Vibrational levels v = 0 to 7 of ³⁹K⁶⁵Cu

The ¹Σ⁺ state of ³⁹K⁶⁵Cu, not rotating, is modelled in cm⁻¹ on the whole line by

H = −0.4655 d²/dx² + V, V = 11740y² − 100y³ + 600y⁴ + 1500y⁵ + 1400y⁶, y = 1 − e⁻ˣ < 1.

Here x = 0.82(r − 2.959) for a bond length r in Å, and the reduced mass 24.351 u gives the kinetic coefficient K = 0.4655. V was fitted to CCSD(T)/def2-TZVPP energies from 2.59 to 3.46 Å (rms error 0.3 cm⁻¹ about its unrounded minimum) and made to keep a single well outside that range; the rounded numbers define H.

Enclose the eigenvalues E₀ < … < E₇. Could a single Morse curve have these 8 levels? All claims are about this model, not about experiment.

Bounds, including derived ones and any figure marked "at least", are rounded outwards (lower ones down, upper ones up). Unless stated otherwise, widths and differences come from the printed numbers.

A lower bound on E₇ from a trial function needs one on E₈ first. The Morse curve M = 11800y² − 2 lies under V, since V − M ≈ 2 − 60y² − 100y³ + 600y⁴ + 1500y⁵ + 1400y⁶ is never negative for y ≤ 1 (Sturm's theorem). Its levels, 148.2282(v + ½) − 0.4655(v + ½)² − 2, are lower bounds by the min–max principle: E₀ ≥ 71.9, E₁ ≥ 219.2, E₂ ≥ 365.6, E₃ ≥ 511.0, E₄ ≥ 655.6, E₅ ≥ 799.1, E₆ ≥ 941.8, E₇ ≥ 1083.5 and E₈ ≥ 1224.3.

As trial functions take φ_v = exp(−(158.74 − v)x − 159.24e⁻ˣ) L_v^(317.48 − 2v)(318.48e⁻ˣ), with L a Laguerre polynomial. They are the eigenfunctions of a Morse curve close to 11804y², and their mean energies ε and variances σ² are rational. Kato's inequalities, ε − σ²/(β − ε) ≤ E_v ≤ ε + σ²/(ε − α) for E_(v−1) ≤ α < ε < β ≤ E_(v+1), pass each level's best bound so far to its neighbour. Going down, the first step is 1085.081426 − 1.0298/(1224.3 − 1085.081426) for E₇. Going up from E₀ ≤ 73.82648, the first step is 220.811958 + 0.1352/146.985478 for E₁.

v | ε | σ² | lower | upper
0 | 73.826476 | 0.05610 | 73.82609 | 73.82648
1 | 220.811958 | 0.1352 | 220.81103 | 220.81288
2 | 366.940944 | 0.26321 | 366.93913 | 366.94275
3 | 512.223434 | 0.36088 | 512.22093 | 512.22592
4 | 656.669226 | 0.38953 | 656.66651 | 656.67193
5 | 800.287919 | 0.38710 | 800.28520 | 800.29062
6 | 943.088917 | 0.50273 | 943.08537 | 943.09244
7 | 1085.081426 | 1.0298 | 1085.07402 | 1085.08868

Lehmann's method uses all functions at once: if (H − λ)(H − 1224.3) is negative on a j-dimensional space, at least j levels lie between λ and 1224.3, and as at most 8 lie below that, E_(8−j) > λ. Take exp(−(151.74 + k)x − 159.24e⁻ˣ) for k = 0, …, N − 1, which span φ₀ to φ₇ at N = 8. With Ritz values from above, the widths for some of the levels, in parts per million of the fundamental (147.0 cm⁻¹), are as follows. The first row is the table above, and the others are taken before rounding. Only the first row's time includes optimizing the exponents.

functions | E₀ | E₁ | E₃ | E₅ | E₆ | E₇ | time
one each | 2.7 | 13 | 34 | 37 | 48 | 100 | 800 ms
N = 8 | <0.001 | <0.001 | 0.029 | 3.5 | 9.5 | 45 | 8 ms
N = 12 | <0.001 | <0.001 | <0.001 | <0.001 | 0.010 | 6.6 | 10 ms
N = 16 | <0.001 | <0.001 | <0.001 | <0.001 | <0.001 | <0.001 | 20 ms

For v = 4 and 5, ε is provably below E_v (by up to 0.00012), so the mean alone would have been a false upper bound. The best of these enclosures for ³⁹K⁶⁵Cu, rounded outwards, are:

v | E_v | E_v − 2E_(v−1) + E_(v−2)
0 | [73.82627, 73.82628] | –
1 | [220.81147, 220.81148] | –
2 | [366.94048, 366.94049] | [−0.85621, −0.85617]
3 | [512.22324, 512.22325] | [−0.84627, −0.84623]
4 | [656.66933, 656.66934] | [−0.83669, −0.83665]
5 | [800.28804, 800.28805] | [−0.82740, −0.82736]
6 | [943.08831, 943.08832] | [−0.81846, −0.81842]
7 | [1085.07876, 1085.07877] | [−0.80984, −0.80980]

A Morse spectrum has equal second differences, so these levels are not one. Extrapolating it from the lowest three gives 21E₂ − 35E₁ + 15E₀ for v = 7. That lies in [1084.74233, 1084.74304], and is too low by at least 0.33 cm⁻¹.

Gaps and ratios use the printed bounds unless stated. Intermediate decimals and uncertified values are each rounded from full precision.